Ground-state bootstrap of two planar rotors with ferromagnetic coupling

The angles φⱼ have period 2π, and nⱼ = −i ∂/∂φⱼ has no cut-off. H = n₁² + n₂² + V, with
  V = −cos φ₁ − cos φ₂ − 0.5 cos(φ₁ − φ₂).
Bound the ground energy E₀ on both sides.

Bounds, including derived ones, are rounded outwards (lower ones down, upper ones up). Gaps and growth factors come from the printed numbers.

The ground state is invariant under (φ₁, φ₂) → (−φ₁, −φ₂) and (φ₁, φ₂) → (φ₂, φ₁). For an angle θ, write i[H, θ] = 2κm with [θ, m] = i, and V′ = i[m, V]. The stationarity of m sin tθ is the recursion 2κt⟨m cos tθ m⟩ = ⟨V′ sin tθ⟩ − ½κt³⟨cos tθ⟩. For instance, at t = 1:
  θ = φ₁: κ = 1, m = n₁, V′ = sin φ₁ + 0.5 sin(φ₁ − φ₂)
    ⟨m cos θ m⟩ = 0.25 − 0.25⟨cos φ₁⟩ + 0.125⟨cos φ₂⟩ − 0.25⟨cos 2φ₁⟩ − 0.125⟨cos(2φ₁ − φ₂)⟩
  θ = φ₁ − φ₂: κ = 2, m = 0.5n₁ − 0.5n₂, V′ = 0.5 sin φ₁ − 0.5 sin φ₂ + 0.5 sin(φ₁ − φ₂)
    ⟨m cos θ m⟩ = (1 + ⟨cos φ₁⟩ + ⟨cos φ₂⟩ − 4⟨cos(φ₁ − φ₂)⟩ − ⟨cos(2φ₁ − φ₂)⟩ − ⟨cos(φ₁ − 2φ₂)⟩ − ⟨cos(2φ₁ − 2φ₂)⟩)/16

For a real periodic F, H is the local energy ε = (H exp F)/exp F plus a positive form in the operators ∂ⱼ − ∂ⱼF. Take
  F = 0.59 cos φ₁ + 0.59 cos φ₂ + 0.13 cos(φ₁ − φ₂)
  ∂₁F = −0.59 sin φ₁ − 0.13 sin(φ₁ − φ₂)
  ∂₂F = −0.59 sin φ₂ + 0.13 sin(φ₁ − φ₂)
  ε = −0.365 − 0.4867 cos φ₁ − 0.4867 cos φ₂ + 0.17405 cos 2φ₁ − 0.24 cos(φ₁ − φ₂) + 0.17405 cos 2φ₂ + 0.0767 cos(2φ₁ − φ₂) + 0.0767 cos(φ₁ − 2φ₂) + 0.0169 cos(2φ₁ − 2φ₂)
A sum of squares proves ε ≥ −1.19, so E₀ ≥ −1.19. With more harmonics,
  F = 0.74 cos φ₁ + 0.74 cos φ₂ − 0.03 cos 2φ₁ + 0.18 cos(φ₁ − φ₂) − 0.03 cos 2φ₂ − 0.02 cos(2φ₁ − φ₂) − 0.02 cos(φ₁ − 2φ₂)
  ε = −0.5856 − 0.3404 cos φ₁ − 0.3404 cos φ₂ + 0.1686 cos 2φ₁ + 0.02 cos(φ₁ + φ₂) − 0.0808 cos(φ₁ − φ₂) + 0.1686 cos 2φ₂ − 0.0444 cos 3φ₁ − 0.0012 cos(2φ₁ + φ₂) + 0.0332 cos(2φ₁ − φ₂) − 0.0012 cos(φ₁ + 2φ₂) + 0.0332 cos(φ₁ − 2φ₂) − 0.0444 cos 3φ₂ + 0.0018 cos 4φ₁ − 0.0404 cos(3φ₁ − φ₂) + 0.0028 cos(2φ₁ − 2φ₂) − 0.0404 cos(φ₁ − 3φ₂) + 0.0018 cos 4φ₂ + 0.0024 cos(4φ₁ − φ₂) − 0.0096 cos(3φ₁ − 2φ₂) − 0.0096 cos(2φ₁ − 3φ₂) + 0.0024 cos(φ₁ − 4φ₂) + 0.001 cos(4φ₁ − 2φ₂) + 0.0016 cos(3φ₁ − 3φ₂) + 0.001 cos(2φ₁ − 4φ₂)
Now ε ≥ −1.11, so E₀ ≥ −1.11.

At level L, an operator O combines products of up to L of V's exponentials, and of up to L − 1 with one nⱼ. Every state has ⟨O†O⟩ ≥ 0, and the ground state is stationary and has ⟨O†[H, O]⟩ ≥ 0 too. The least and greatest ⟨H⟩ that they allow bound E₀, by exactly checked semidefinite duals. The gap is from the lower bound to the best trial energy, relative to the energy gained from V, −E₀ ≈ 0.980.

L | operators | lower, from ⟨O†O⟩ alone | lower | upper | gap | seconds
1 | 9 | −1.182 | −1.123 | none | 0.15 | 0.06
2 | 33 | −1.003 | −0.9817 | −0.600 | 0.0018 | 0.1
3 | 75 | −0.9842 | −0.9799765 | −0.882 | 2.7×10⁻⁶ | 0.8

Trial states give E₀ ≤ −0.965 (a product state) and E₀ ≤ −0.9799739 (all |nⱼ| ≤ 15). The bootstrap's upper bound can't pass about −0.947, the ground energy with n shifted by (0.5, 0.5), whose commutators are the same. With constraints left out at level 2:

restriction | lower | distance from the best trial energy grows by
no exponential multiplies an nⱼ | −1.021 | ×24
only multiples of one term's angle | −0.9834 | ×2.0
⟨O†[H, O]⟩ ≥ 0 only at level 1, stationarity kept | −1.002 | ×13
no new operator uses φ₁ or φ₂ | −1.058 | ×45
no new operator uses φ₁ − φ₂ | −0.9852 | ×3.0

The constraints bound other means too. The last two columns are uncertified.

mean of | certified at level 2, with ⟨H⟩ ≤ the trial energy | an optimum of ⟨O†O⟩ ≥ 0 at level 1 | product state
cos(φ₁ − φ₂) | [0.501, 0.528] | 0.55 | 0.46
cos φ₁ | [0.665, 0.686] | 0.69 | 0.68
n₁² | [0.301, 0.328] | 0.24 | 0.31
n₁n₂ | [−0.0470, −0.0408] | −0.035 | 0 within 10⁻⁴

O = −sin φ₁ − sin φ₂ has zero mean, ⟨O[H, O]⟩ ≤ 1.232 and ⟨O²⟩ ≥ 0.867, so E₁ − E₀ ≤ 1.421 (diagonalization gives 1.256). Second-order perturbation theory gives −1.0625, which is provably too low. The harmonic approximation min V + ½Σω, with min V ≈ −2.5 and ω ≈ 1.414, 2, gives −0.793, which is provably too high.